C–H stretches of fluoromethyl isocyanate with 4 quanta

In fluoromethyl isocyanate (SMILES O=C=NCF), with the dihedral F–C–N–C near 0°, take 2 C–H bonds that share their C atom, and no other motion. With Δrᵢ a bond's extension and Morse parameters a = 1.97 Å⁻¹, let xᵢ = aᵢΔrᵢ ∈ ℝ, pᵢ = −i∂/∂xᵢ and yᵢ = 1 − exp(−xᵢ). Masses, angles and B3LYP/def2-SVP force constants, rounded, give in cm⁻¹

H = 70.4(p₁² + p₂²) − 3.58p₁p₂ + 33700(y₁² + y₂²) + 790y₁y₂.

With eigenvalues E₀ ≤ E₁ ≤ … counted by multiplicity, enclose the cluster E₁₀ to E₁₄, in which the bonds share 4 quanta. All claims are about this model, not about experiment.

Bounds, including derived ones and the highest Ritz value, are rounded outwards (lower ones down, upper ones up), and the fraction paid for each cross term is rounded up. Percentages come from the printed numbers.

Uncoupled, the Morse levels are 3080.571(v + ½) − 70.4(v + ½)². In products of those states the cluster's diagonal energies are 13963.4 for |40⟩, |04⟩; 14390.7 for |31⟩, |13⟩; 14533.2 for |22⟩. Moving one quantum gives elements such as ⟨40|H|31⟩ = −34.9 and ⟨31|H|22⟩ = −43.0; for harmonic bonds 1 and 2 with a single quantum it would be −1.79·21.88 + 395/21.88 = −21.1, where 21.88 is √(33700/70.4). The eigenvalues of this block are the usual local-mode estimate, and are not bounds.

To count levels, pay for each cross term out of its two squares (2|ab| ≤ a² + b²). That leaves 0.974 of the pᵢ² terms and 0.988 of the yᵢ² terms, so H is at least a sum of Morse oscillators with levels 3021.964(v + ½) − 68.5696(v + ½)². It gives E₁₀ ≥ 13704.1, which is 254 too low. But it has just 15 states with at most 4 quanta, and the lowest of the others, |05⟩, proves E₁₅ ≥ 16040.4.

That is 1483 above the highest Ritz value in those 15 products, 14557.31, so Temple's inequality, with that Ritz vector's variance, gives E₁₄ ≥ 14541.62. For the other levels it would divide by spacings inside the cluster. Lehmann's method needs only the outer gap: if (H − λ)(H − 16040.4) is negative on a j-dimensional space, then E_(15−j) > λ. The table gives the distance between Lehmann's and Ritz's bounds before rounding (but with their floating-point margins), for three levels and for the widest in the cluster, which is also given relative to the cluster's spread of 595.

quanta in the basis | functions | E₀ | E₁₀ | E₁₄ | widest | widest/spread | time
≤ 4 | 15 | 0.00017 | 6.5 | 16 | 16 | 2.7% | 20 ms
≤ 6 | 28 | 3.4×10⁻⁶ | 1.3 | 1.9 | 3.3 | 0.55% | 20 ms
≤ 8 | 45 | 4.5×10⁻⁷ | 0.047 | 0.055 | 0.093 | 0.016% | 30 ms
≤ 10 | 66 | 4.2×10⁻⁷ | 0.0030 | 0.0026 | 0.0033 | 0.00055% | 40 ms

The best enclosures are 3045.26382 ≤ E₀ ≤ 3045.26383 and the following. The last column is the Ritz state's weight on products with all quanta in one bond, uncertified.

level | enclosure | block's eigenvalue | which is | weight
E₁₀ | [13957.9650, 13957.9681] | 13960.38 | too high | 0.99
E₁₁ | [13958.1523, 13958.1553] | 13960.58 | too high | 0.99
E₁₂ | [14366.3389, 14366.3424] | 14368.91 | too high | 0.01
E₁₃ | [14393.5731, 14393.5765] | 14396.07 | too high | 0.01
E₁₄ | [14553.0205, 14553.0232] | 14555.42 | too high | 0.0003

The same calculation encloses the lower clusters. The lowest 2 levels of a cluster span [39.365, 39.366] with 1 quantum, [11.201, 11.202] with 2, [1.6525, 1.6529] with 3 and [0.1842, 0.1903] with 4. So for these C–H bonds the span provably shrinks from 1 to 4 quanta.

Gaps and ratios use the printed bounds unless stated. Intermediate decimals and uncertified values are each rounded from full precision.